Which solvable potential comes closest to a Coulomb potential with a Gaussian core?

In the continuum in three dimensions, H = −½∇² + V(r) in atomic units, with V(r) = −1/r + 2e^(−0.25r²). With n radial nodes, bound the levels (n = 0, ℓ = 0), (n = 0, ℓ = 1), (n = 1, ℓ = 0) and (n = 1, ℓ = 1) by pointwise comparison with solvable potentials. Errors, in brackets, are relative to the binding energy.

Bounds are rounded outwards (lower ones down, upper ones up). Errors and the gap come from the printed numbers.

Let U be V plus the centrifugal term. If U − W ≥ c everywhere, min–max puts each level above c plus W's level, and U − W ≤ c puts it below. Each c is proved in interval arithmetic, for rounded parameters. Only some of the forms tried are listed. On each side the last is the best, leaving aside any that barely improves on a simpler one. Errors are measured from the middle of the node count's interval.

For n = 0, ℓ = 0, U = −1/r + 2e^(−0.25r²), and a validated node count gives −0.1189 < E < −0.1188.
- The Kratzer form, W = ½[s(s − 1)/r² − b/r], has the level ½[−b²/(2n + 2s)²]. With s = 0.79 and b = 0.31: W = −0.08295/r² − 0.155/r and U − W ≥ −0.1724, tightest at r ≈ 0.20 and 4.3. Adding ½[−(0.31/1.58)²] ≈ −0.0192 gives E ≥ −0.192 (62%).
- The Pöschl–Teller form, W = ½[α²s(s − 1)/sinh²(αr) − α²b(b + 1) sech²(αr)], has the level ½[−α²(b − s − 2n)²] if b > s + 2n. With α = 0.094, s = 0.65 and b = 6.31: W = −0.001005095/sinh²(0.094r) − 0.2037851098 sech²(0.094r) and U − W ≥ −0.0334, tightest at r ≈ 4.4 and 23. Adding ½[−(0.094·5.66)²] ≈ −0.1415 gives E ≥ −0.175 (47%).
- Pöschl–Teller, with α = 0.16, s = 3.02 and b = 5.86: W = 0.07808512/sinh²(0.16r) − 0.51455488 sech²(0.16r) and U − W ≤ 0.0003, tightest at r ≈ 2.4, 6.0 and ∞. Adding ½[−(0.16·2.84)²] ≈ −0.1032 gives E ≤ −0.102 (14%).
- Kratzer, with s = 4.26 and b = 6.28: W = 6.9438/r² − 3.14/r and U − W ≤ 0.1651, tightest at r ≈ 2.6 and 6.5. Adding ½[−(6.28/8.52)²] ≈ −0.2717 gives E ≤ −0.106 (11%).
- The Eckart form, W = ½[s(s − 1)α²/sinh²(αr) − bα coth(αr)], has the level ½[−b²/(2n + 2s)² − α²(n + s)²] if b > 2α(n + s)². With α = 0.09, s = 4.63 and b = 8.19: W = 0.068067945/sinh²(0.09r) − 0.36855 coth(0.09r) and U − W ≤ 0.3693, tightest at r ≈ 2.7, 6.1 and ∞. Adding ½[−(8.19/9.26)² − 0.4167²] ≈ −0.4779 gives E ≤ −0.108 (9.1%).
The gap is 56%. This is how far the two best curves lie from U:
r | 2.7 | 4.2 | 6.2 | 8.8 | 12
probability inside r | 2% | 15% | 50% | 85% | 98%
Pöschl–Teller, below | 0.193 | 0.001 | 0.023 | 0.031 | 0.021
Eckart, above | 0.0003 | 0.016 | 0.00007 | 0.013 | 0.028

For n = 0, ℓ = 1, U = −1/r + 2e^(−0.25r²) + 1/r², and a validated node count gives −0.08885 < E < −0.08884.
- Kratzer, with s = 1.99 and b = 1.58: W = 0.98505/r² − 0.79/r and U − W ≥ −0.03761, tightest at r ≈ 5.1. Adding ½[−(1.58/3.98)²] ≈ −0.07880 gives E ≥ −0.1165 (31%).
- Pöschl–Teller, with α = 0.16, s = 1.92 and b = 3.69: W = 0.02260992/sinh²(0.16r) − 0.22151808 sech²(0.16r) and U − W ≥ −0.06112, tightest at r ≈ 4.8 and 11. Adding ½[−(0.16·1.77)²] ≈ −0.04010 gives E ≥ −0.1013 (14%).
- The Morse form, W = ½[α²b²(e^(−2α(r − s)) − 2e^(−α(r − s)))], has the level ½[−α²(b − n − ½)²] if b > n + ½, on the whole line, which only lowers it. With α = 0.47, s = 4.64 and b = 0.863: W = 0.08225973605[e^(−0.94(r − 4.64)) − 2e^(−0.47(r − 4.64))] and U − W ≥ −0.07919, tightest at r ≈ 4.2 and 8.5. Adding ½[−(0.47·0.363)²] ≈ −0.01455 gives E ≥ −0.0938 (5.6%).
- Pöschl–Teller, with α = 0.14, s = 3.23 and b = 5.96: W = 0.07058842/sinh²(0.14r) − 0.40651968 sech²(0.14r) and U − W ≤ 0.00005, tightest at r ≈ 6.7 and ∞. Adding ½[−(0.14·2.73)²] ≈ −0.07304 gives E ≤ −0.0729 (18%).
- Kratzer, with s = 4.24 and b = 5.11: W = 6.8688/r² − 2.555/r and U − W ≤ 0.10303, tightest at r ≈ 2.4 and 7.6. Adding ½[−(5.11/8.48)²] ≈ −0.18156 gives E ≤ −0.0785 (12%).
- Eckart, with α = 0.066, s = 4.47 and b = 6.22: W = 0.0337827402/sinh²(0.066r) − 0.20526 coth(0.066r) and U − W ≤ 0.20557, tightest at r ≈ 2.5, 7.1 and ∞. Adding ½[−(6.22/8.94)² − 0.29502²] ≈ −0.28555 gives E ≤ −0.0799 (10%).

For n = 1, ℓ = 0, U = −1/r + 2e^(−0.25r²), and a validated node count gives −0.05331 < E < −0.05330.
- Pöschl–Teller, with α = 0.15, s = 0.67 and b = 3.98: W = −0.002487375/sinh²(0.15r) − 0.2229795 sech²(0.15r) and U − W ≥ −0.06409, tightest at r ≈ 0.22. Adding ½[−(0.15·1.31)²] ≈ −0.01931 gives E ≥ −0.0834 (56%).
- The pseudoharmonic form, W = ½[s(s − 1)/r² + b²r²], has the level ½[b(4n + 2s + 1)]. With s = 2.22 and b = 0.0121: W = 1.3542/r² + 0.000073205r² and U − W ≤ −0.08265, tightest at r ≈ 1.8 and 20. Adding ½[0.0121·9.44] ≈ 0.05711 gives E ≤ −0.0255 (52%).
- Pöschl–Teller, with α = 0.056, s = 2.32 and b = 8.83: W = 0.0048018432/sinh²(0.056r) − 0.1361006752 sech²(0.056r) and U − W ≤ 0.00005, tightest at r ≈ 1.8, 15 and ∞. Adding ½[−(0.056·4.51)²] ≈ −0.03189 gives E ≤ −0.0318 (40%).
- Kratzer, with s = 3.41 and b = 3.2: W = 4.10905/r² − 1.6/r and U − W ≤ 0.02191, tightest at r ≈ 14. Adding ½[−(3.2/8.82)²] ≈ −0.06582 gives E ≤ −0.0439 (18%).

For n = 1, ℓ = 1, U = −1/r + 2e^(−0.25r²) + 1/r², and a validated node count gives −0.04325 < E < −0.04324.
- Coulomb, with s = 2 and b = 2: W = 1/r² − 1/r and U − W ≥ 0, tightest at r = ∞. Adding ½[−(2/6)²] ≈ −0.05556 gives E ≥ −0.0556 (29%).
- Morse, with α = 0.27, s = 5.21 and b = 1.85: W = 0.124750125[e^(−0.54(r − 5.21)) − 2e^(−0.27(r − 5.21))] and U − W ≥ −0.04542, tightest at r ≈ 4.1 and 16. Adding ½[−(0.27·0.35)²] ≈ −0.00447 gives E ≥ −0.0499 (15%).
- Pöschl–Teller, with α = 0.12, s = 1.92 and b = 4.9: W = 0.01271808/sinh²(0.12r) − 0.208152 sech²(0.12r) and U − W ≥ −0.04267, tightest at r ≈ 4.5 and 17. Adding ½[−(0.12·0.98)²] ≈ −0.00691 gives E ≥ −0.0496 (15%).
- Pseudoharmonic, with s = 2.7 and b = 0.00826: W = 2.295/r² + 0.0000341138r² and U − W ≤ −0.06338, tightest at r ≈ 1.7 and 25. Adding ½[0.00826·10.4] ≈ 0.04295 gives E ≤ −0.0204 (53%).
- Pöschl–Teller, with α = 0.046, s = 2.77 and b = 9.65: W = 0.0051872682/sinh²(0.046r) − 0.108733305 sech²(0.046r) and U − W ≤ 0.00004, tightest at r ≈ 18 and ∞. Adding ½[−(0.046·4.88)²] ≈ −0.02520 gives E ≤ −0.0251 (42%).
- Kratzer, with s = 3.66 and b = 2.95: W = 4.8678/r² − 1.475/r and U − W ≤ 0.01459, tightest at r ≈ 2.2 and 16. Adding ½[−(2.95/9.32)²] ≈ −0.05009 gives E ≤ −0.0355 (18%).

By these comparisons, the step from (n = 0, ℓ = 1) up to (n = 1, ℓ = 0) is between −0.004 and 0.050, which leaves their order open.